Delsarte–Yudin bounds for 32 particles on the sphere S² with the inverse-cube repulsion 1/r³

N = 32 classical particles lie on the unit sphere in ℝ³, and r is the chord between two. The energy E sums 1/r³ over all 496 pairs, and E₀ is its minimum.

Bounds are rounded outwards (lower ones down, upper ones up). Gaps come from the printed bounds, and shares of the gap are rounded so that they add up.

With t = x·y = 1 − r²/2, a pair has f(t) = 1/(2 − 2t)^(3/2). The zonal polynomials of S² are P₁ = t, P₂ = (3t² − 1)/2, P₃ = (5t³ − 3t)/2, P₄ = (35t⁴ − 30t² + 3)/8, P₅ = (63t⁵ − 70t³ + 15t)/8, P₆ = (231t⁶ − 315t⁴ + 105t² − 5)/16, … By the addition theorem, each structure factor S_k = 1 + (1/16) Σ_pairs P_k(t) is a sum of squares. For h = Σ c_k P_k,
E = 512 c₀ − 16 h(1) + Σ_pairs (f − h) + 16 Σ_(k≥1) c_k S_k,
so E₀ ≥ 512 c₀ − 16 h(1) if h ≤ f and c₁, c₂, … ≥ 0.

Where should h touch f? The uniform moments are ⟨t^j⟩ = 0, 1/3, 0, 1/5, 0, 1/7, 0, 1/9, 0, … If S₁ to S_m vanished, a particle's 31 partners would have Σ t^j = 32⟨t^j⟩ − 1 = −1, 29/3, −1, 27/5, −1, 25/7, −1, 23/9, −1, … up to j = m. Rule m, the Gauss or Radau quadrature for these sums, puts w partners at each root t of a polynomial. As f's derivatives are nonnegative, its Hermite interpolant there is an h ≤ f. Each has c_k ≥ 0, and proves E₀ ≥ 16 Σ w f. The last column is the rule's own 1 + Σ w P_(m+1)(t), which no real configuration can make negative. All entries are calculated from the unrounded t and w.
m | polynomial | t (w) | f(t) | lower bound | S_(m+1)
1 | 31t + 1 | −1/31 (31) | 0.3371 | 167 | −14
2 | (t + 1)(45t − 13) | −1 (7.72), 0.289 (23.28) | 0.1250, 0.5896 | 235 | −15
3 | 42t² + 3t − 13 | −0.593 (15.4), 0.522 (15.6) | 0.1758, 1.069 | 310 | −10
4 | (t + 1)(65t² − 20t − 13) | −1 (3.41), −0.319 (15.74), 0.627 (11.85) | 0.1250, 0.2334, 1.551 | 359.6 | −10
5 | 115t³ + 15t² − 63t − 3 | −0.786 (8.46), −0.047 (13.59), 0.702 (8.95) | 0.1482, 0.3299, 2.178 | 403.6 | −7.3
6 | (t + 1)(175t³ − 45t² − 75t + 9) | −1 (1.88), −3/5 (9.92), 0.116 (11.82), 0.742 (7.37) | 0.1250, 0.1747, 0.4251, 2.691 | 429.3 | −6.7
7 | 140t⁴ + 35t³ − 105t² − 15t + 9 | −0.872 (5.13), −0.391 (9.67), 0.246 (9.93), 0.767 (6.27) | 0.1380, 0.2155, 0.5398, 3.148 | 446.19 | −4.1
8 | (t + 1)(189t⁴ − 14t³ − 126t² + 6t + 9) | −1 (1.12), −0.754 (6.3), −0.261 (9.04), 0.311 (8.76), 0.778 (5.78) | 0.1250, 0.1521, 0.2498, 0.6189, 3.371 | 452.46 | −1.6
9 | 441t⁵ + 315t⁴ − 350t³ − 210t² + 45t + 15 | −0.941 (2.49), −0.673 (6.05), −0.210 (8.43), 0.329 (8.35), 0.780 (5.68) | 0.1308, 0.1634, 0.2658, 0.6432, 3.418 | 453.55 | 4.8
At m = 10, the rule has a root outside (−1, 1). Rule 9 has S₁₁ = 7.3, S₁₂ = −3.8, S₁₃ = −0.60, S₁₄ = 1.1, S₁₅ = −0.24.

For an explicit h of degree 5, round the nodes to −0.8, −0.8, 0, 0, 0.7, 0.7 (doubled where h is tangent). Calculated unrounded and shown to 4 decimals, f's divided differences are
order 0: 0.1464, 0.1464, 0.3536, 0.3536, 2.1517, 2.1517
order 1: 0.122, 0.2589, 0.5303, 2.5687, 10.7583
order 2: 0.1712, 0.3392, 2.912, 11.6994
order 3: 0.2101, 1.7152, 12.5534
order 4: 1.0034, 7.2255
order 5: 4.1481
h = 0.1464 + 0.122(t + 0.8) + 0.1712(t + 0.8)² + 0.2101(t + 0.8)²t + 1.0034(t + 0.8)²t² + 4.1481(t + 0.8)²t²(t − 0.7)
= 0.3536 + 0.5303t − 0.7089t² − 0.1756t³ + 4.7367t⁴ + 4.1481t⁵
= 1.0646 + 2.2027 P₁ + 2.2341 P₂ + 1.7734 P₃ + 1.0827 P₄ + 0.5267 P₅.
Here f − h = (t + 0.8)²t²(t − 0.7)² f⁽⁶⁾(ξ)/720 ≥ 0, h(1) = 8.8842 and E₀ ≥ 402.

Rule 9 violates S₁₂ ≥ 0. Linear programs go further, with h ≤ f proved in interval arithmetic.
degree | k > 9 held at S_k ≈ 0 | nearest shells t (w) with w ≥ 0.01, uncertified | lower bound | next S_k ≤ −0.002 (k ≤ 28) | seconds
12 | 12 | −0.194 (8.08), 0.332 (8.26), 0.78 (5.67) | 453.65 | S₁₃ = −4.6 | 0.09
13 | 12, 13 | −0.12 (5.61), 0.34 (7.97), 0.78 (5.64) | 453.86 | S₁₄ = −3.6 | 0.1
14 | 12, 13, 14 | 0.032 (3.11), 0.353 (7.34), 0.781 (5.61) | 454.07 | S₁₅ = −3.1 | 0.1
15 | 12, 13, 14, 15 | 0.166 (3.52), 0.376 (5.93), 0.781 (5.57) | 454.26 | S₁₆ = −1.8 | 0.1
28 | 12, 13, 14, 15, 16, 17, 23, 24, 25, 26 | 0.224 (4.55), 0.397 (4.56), 0.782 (5.55) | 454.35 | – | 0.1

The best of 1000 numerical descents has, numerically, the point group Ih, 2 kinds of site (20 + 12) and the Delaunay coordinations 5 (×12), 6 (×20). Its pairs lie at t = −1 (×16), −0.795 (×60), −0.745 (×30), −0.447 (×30), −1/3 (×60), −0.188 (×60), 0.188 (×60), 1/3 (×60), 0.447 (×30), 0.745 (×30), 0.795 (×60), where f = 0.1250, 0.1471, 0.1533, 0.2031, 0.2296, 0.2732, 0.4828, 0.6495, 0.8602, 2.751, 3.800 (at the unrounded t). Its verified energy gives 454.35 ≤ E₀ ≤ 455.95. Relative to the upper bound, the gap is 63% at degree 1, 48% at 2, 32% at 3, 21% at 4, 11% at 5, 5.8% at 6, 2.1% at 7, 0.77% at 8, 0.53% at 9, 0.50% at 12, 0.46% at 13, 0.41% at 14, 0.37% at 15 and 0.35% at 28.

Of the remaining gap of 1.60, Σ (f − h) supplies 58.4% (all shares are uncertified, and from unrounded values). Here the trial's pairs are assigned to the relaxed optimum's nearest shell in t, for the first 7 of 11:
r | partners, relaxed | partners, trial | share of gap
0.661 | 5.55 | 5.63 | 56.5%
1.098 | 4.56 | 5.63 | 1.5%
1.246 | 4.55 | 3.75 | under 0.1%
1.330 | 0.018 | 0 | 0%
1.556 | 6.41 | 3.75 | under 0.1%
1.691 | 2.92 | 5.63 | 0.4%
1.827 | 0.82 | 0 | 0%
The S_k supply 41.6%, with 0.6% from those that the next table leaves out. Forbidding P_k at degree 28 adds the last column to the relative gap. A 0 means zero within the solvers' tolerance.
k | c_k | relaxed S_k | trial S_k | share of gap | loss
1 | 3.17 | 0 | 0 | 0% | 82%
2 | 3.66 | 0 | 0 | 0% | 59%
6 | 1.19 | 0 | 0.011 | 13.1% | 9.0%
7 | 0.627 | 0 | 0 | 0% | 4.5%
8 | 0.258 | 0 | 0 | 0% | 1.4%
9 | 0.0659 | 0 | 0 | 0% | 0.18%
10 | 0 | 6.5 | 7.6 | 0% | 0
11 | 0 | 2.4 | 0 | 0% | 0
12 | 0.0182 | 0 | 1.4 | 25.1% | 0.096%
16 | 0.00609 | 0 | 0.46 | 2.8% | 0.010%

No slack term can exceed the gap, so a ground state has every r ≥ 0.47 (by interval bounds on the last f − h; the trial's least is 0.641) and S₁ ≤ 1.60/(16c₁) ≤ 0.032, or |Σx| ≤ 1.1.